Free energy of the Ising model with three-spin terms on the square lattice with axial second neighbours

The infinite square lattice with axial second neighbours has a site at each integer (x,y). Bonds join sites that differ by (1,0), (0,1) or (2,0). Each site has a spin + or −, and δᵢⱼ is 1 for equal spins and 0 otherwise. Likewise uᵢ = 1 marks a + spin, and tᵢⱼₖ = 1 three spins whose product is +. The Boltzmann weight has a factor (4/3)^δᵢⱼ for each bond and 4^(tᵢⱼₖ) for each triangle of bonds. Z sums these weights on a box of N sites with free boundaries. Bound p = lim (ln Z)/N, which is −βf per site.

Bounds are rounded outwards (lower ones down, upper ones up). Gaps and percentages come from the printed numbers.

Give the states +, − independent probabilities (257/258, 1/258) on every site. By Gibbs–Bogoliubov, p is at least any state's entropy plus its mean log weight, here 0.02539 + 2.97683 ln(4/3) + 0.98846 ln 4, so p ≥ 2.2520.

Order the sites by y, then x, and write the weight as a product of one factor W per site, which depends on that site and on a few earlier ones, its shield. Summing over the last site turns its W into a number R(shield), and so on backwards, so each site multiplies Z by between min R and max R. Moving a positive factor from some sites in one W to their translates in another leaves p unchanged, and can make R more even. Site 0 is the origin, and its shield is the first k of 1, 2, … = (−1,0), (−2,0), (0,−1), (2,−1), (1,−1), (3,−1), (4,−1), (5,−1), (−3,0), (6,−1), (−4,0), (7,−1).

With nothing moved, only the sites that interact with site 0 matter.
W = (4/3)^(δ₀₁ + δ₀₂ + δ₀₃) · 4^(t₀₁₂), so R(+++) = 256/27 + 1 = 283/27, R(++−) = R(+−−) = R(−+−) = 64/9 + 4/3 = 76/9, R(+−+) = R(−++) = R(−−+) = 16/9 + 16/3 = 64/9, R(−−−) = 4 + 64/27 = 172/27.
Hence 172/27 ≤ e^p ≤ 283/27, and 1.851 ≤ p ≤ 2.350.

At k = 3, move factors from 1,2 to 0,1; 1 to 0; 2 to 0 and 3 to 0.
W = (4/3)^(δ₀₁ + δ₀₂ + δ₀₃) · 4^(t₀₁₂) · (17/10)^(δ₀₁ − δ₁₂) · (11/7)^(u₀ − u₁) · (8/5)^(u₀ − u₂) · (14/13)^(u₀ − u₃), so R(+++) = 9.699, R(++−) = 7.658 + 0.312 = 7.970, R(+−+) = 7.987, R(+−−) = 8.431, R(−++) = 8.056, R(−+−) = 2.256 + 7.556 = 9.812, R(−−+) = 9.539, R(−−−) = 8.741.
Hence, rounding outwards, 7.970 ≤ e^p ≤ 9.812, and 2.075 ≤ p ≤ 2.284.

Next, arbitrary moved factors are optimized for each side separately, the lower one by a local search. The upper bound is then the Markov entropy decomposition, which replaces the entropy per site by that of a site given its shield. Gaps are relative to Δ = p − 1.8178, the gain over uniformly random states, which is 0.440 at the midpoint of the best bounds.
k | shield states | p ≥ | p ≤ | gap/Δ | time
3 | 8 | 2.2577 | 2.2669 | 2.1% | 0.1 s
4 | 16 | 2.2577 | 2.2657 | 1.8% | 0.2 s
5 | 32 | 2.2578 | 2.2611 | 0.75% | 0.2 s
6 | 64 | 2.2578 | 2.2592 | 0.32% | 0.3 s
8 | 256 | 2.25787 | 2.25836 | 0.11% | 0.4 s
10 | 1,024 | 2.25788 | 2.25812 | 0.055% | 2 s
12 | 4,096 | 2.25789 | 2.25802 | 0.030% | 37 s

Adding (3,−1) at k = 6 divides the gap by 2.4, while adding (2,−1) at k = 4 removes 13% of it. At k = 8, the upper bound is 2.350 with nothing moved, 2.3032 with one-site factors, 2.26381 with pairs, 2.25839 with triples and 2.25836 with four-site factors, as with all factors.

The local distribution that attains the k = 12 upper bound has, uncertified, ⟨δᵢⱼ⟩ = 0.970 and ⟨tᵢⱼₖ⟩ = 0.977, against 0.992 and 0.988 in the product state. With the weight 4^(tᵢⱼₖ) changed to w^(tᵢⱼₖ), the bounds on p are these.
w | product state ≥ | k = 8 ≥ | k = 8 ≤
5/3 | 1.422 | 1.4695 | 1.4752
5/2 | 1.791 | 1.8099 | 1.8122
3 | 1.968 | 1.9801 | 1.9814
4 | 2.252 | 2.25787 | 2.25836
5 | 2.473 | 2.47729 | 2.47753
6 | 2.655 | 2.65785 | 2.65800
10 | 3.165 | 3.166529 | 3.166565